Ground-state bootstrap of a triangle of quartic oscillators

On the whole of ℝ³, with ħ = 1, H = ½(p_x² + p_y² + p_z²) + V and
  V = (x² + y² + z²) + 0.1(x⁴ + y⁴ + z⁴) + 0.25[(x² − y²)² + (x² − z²)² + (y² − z²)²].
Bound the ground energy E₀ on both sides.

Bounds, including derived ones, are rounded outwards (lower ones down, upper ones up). Widths and growth factors come from the printed numbers, and keep two significant digits.

Expanded, V = 0.6x⁴ − 0.5x²y² − 0.5x²z² + 0.6y⁴ − 0.5y²z² + 0.6z⁴ + x² + y² + z². The ground state is invariant under z → −z, y → −y, x → −x, (y, z) → (z, y) and (x, y) → (y, x). The partial derivatives of V are
  V_x = 2.4x³ − xy² − xz² + 2x
  V_y = −x²y + 2.4y³ − yz² + 2y
  V_z = −x²z − y²z + 2.4z³ + 2z
Stationarity, ⟨[H, O]⟩ = 0, gives
  O = xp_x: ⟨p_x²⟩ = 2.4⟨x⁴⟩ − ⟨x²y²⟩ − ⟨x²z²⟩ + 2⟨x²⟩
So E₀ = ⟨ε⟩, with ε = 1.8x⁴ − 1.5x²y² − 1.5x²z² + 1.8y⁴ − 1.5y²z² + 1.8z⁴ + 2x² + 2y² + 2z².

Every state has ⟨O†O⟩ ≥ 0, and the ground state also has ⟨O†[H, O]⟩ ≥ 0, as O cannot lower its energy. For O = ∂_x + W, with a polynomial W, these are ⟨P⟩ ≥ 0 and ⟨N⟩ ≥ 0, where
  P = xV_x + W² − W_x, N = ½V_xx − 2WV_x + 0.5|∇W|², and likewise in the other variables.

From below:
  O = ∂_x + 1.5x: P₁ = 2.4x⁴ − x²y² − x²z² + 4.25x² − 1.5
  O = ∂_y + 1.5y: P₂ = −x²y² + 2.4y⁴ − y²z² + 4.25y² − 1.5
  O = ∂_z + 1.5z: P₃ = −x²z² − y²z² + 2.4z⁴ + 4.25z² − 1.5
  ε − 0.5P₁ − 0.5P₂ − 0.5P₃ = 0.6x⁴ − 0.5x²y² − 0.5x²z² + 0.6y⁴ − 0.5y²z² + 0.6z⁴ − 0.125x² − 0.125y² − 0.125z² + 2.25
This equals 2.12 + vᵀGv, where the positive pivots of G's Gaussian elimination show that it is a sum of squares:
  v = (z², y², x², 1), G = [0.6, −0.25, −0.25, −0.0625; −0.25, 0.6, −0.25, −0.0625; −0.25, −0.25, 0.6, −0.0625; −0.0625, −0.0625, −0.0625, 0.13], pivots ≈ 0.60, 0.50, 0.24, 0.013
Hence E₀ ≥ 2.12.

From above:
  O = ∂_x + 2.1x: N₄ = −10.08x⁴ + 4.2x²y² + 4.2x²z² − 4.8x² − 0.5y² − 0.5z² + 3.205
  O = ∂_y + 2.1y: N₅ = 4.2x²y² − 10.08y⁴ + 4.2y²z² − 0.5x² − 4.8y² − 0.5z² + 3.205
  O = ∂_z + 2.1z: N₆ = 4.2x²z² + 4.2y²z² − 10.08z⁴ − 0.5x² − 0.5y² − 4.8z² + 3.205
  −ε − 0.3N₄ − 0.3N₅ − 0.3N₆ = 1.224x⁴ − 1.02x²y² − 1.02x²z² + 1.224y⁴ − 1.02y²z² + 1.224z⁴ − 0.26x² − 0.26y² − 0.26z² − 2.8845
This equals −3.16 + vᵀGv:
  v = (z², y², x², 1), G = [1.224, −0.51, −0.51, −0.13; −0.51, 1.224, −0.51, −0.13; −0.51, −0.51, 1.224, −0.13; −0.13, −0.13, −0.13, 0.2755], pivots ≈ 1.2, 1.0, 0.50, 0.027
Hence E₀ ≤ 3.16.

Give weight 1 to x, y and z and weight 2 to each momentum. Both conditions, for all O up to a total weight, and stationarity, for products of two such O, form a semidefinite program in the moments. Its least and greatest ⟨H⟩ bound E₀, and its duals are checked exactly. The width between the bounds is relative to the zero-point energy, E₀ − min V ≈ 2.47.

constraints | free moments | lower | upper | width | seconds
⟨V⟩ with position moments only | 3 | 0 | none | — | 0.02
weight 2, without ⟨O†[H, O]⟩ ≥ 0 | 3 | 2.15 | none | — | 0.04
weight 2 (13 operators) | 3 | 2.15 | 3.12 | 0.39 | 0.06
weight 3 (32 operators) | 7 | 2.4646 | 2.490 | 0.010 | 0.2
weight 4 (71 operators) | 13 | 2.466520 | 2.46681 | 1.2×10⁻⁴ | 0.4
weight 5 (140 operators) | 22 | 2.46653751 | 2.46653802 | 2.1×10⁻⁷ | 0.9

Trial states give E₀ ≤ 2.4685 (Hartree product) and E₀ ≤ 2.46653760 (24 oscillator states a variable). The bootstrap's upper bound passes the first at weight 4.

With constraints left out at weight 4, each bound's distance from the opposite end of the best interval, [2.46653751, 2.46653760], grows by the factor in brackets:

restriction | lower | upper
no product of two momenta | 2.466449 (×5.0) | 2.46691 (×1.4)
no O above weight 2 mixes three variables | 2.466519 (×1.1) | 2.46686 (×1.2)
⟨O†O⟩ only without momenta | 2.15 (×18000) | 2.511 (×160)
⟨O†[H, O]⟩ ≥ 0 only to weight 3, stationarity kept | 2.4646 (×110) | 2.490 (×86)
⟨O†O⟩ only to weight 3 | 2.4646 (×110) | 2.4723 (×21)

The same constraints bound other means. The further columns are uncertified.

mean of | certified at weight 4 | a loose optimum at weight 2, without ⟨O†[H, O]⟩ ≥ 0 | Hartree product state
x² | [0.27682, 0.27707] | 0.34 | 0.28
x²y² | [0.07928, 0.07947] | 0.12 | 0.076
x⁴ | [0.21511, 0.21533] | 0.12 | 0.21
p_x² | [0.91152, 0.91180] | 0.73 | 0.91

The covariance of x² and y² is in [0.00251, 0.00285], so they are correlated. O = x − 0.06x³ + 0.03xy² + 0.03xz² has zero mean, ⟨O[H, O]⟩ ≤ 0.47 and ⟨O²⟩ ≥ 0.2611, so E₁ − E₀ ≤ 1.801 (diagonalization gives 1.798). The variance of x is at least 0.276, so the dipole sum rule makes its polarizability at least 4 × 0.276² ≥ 0.304.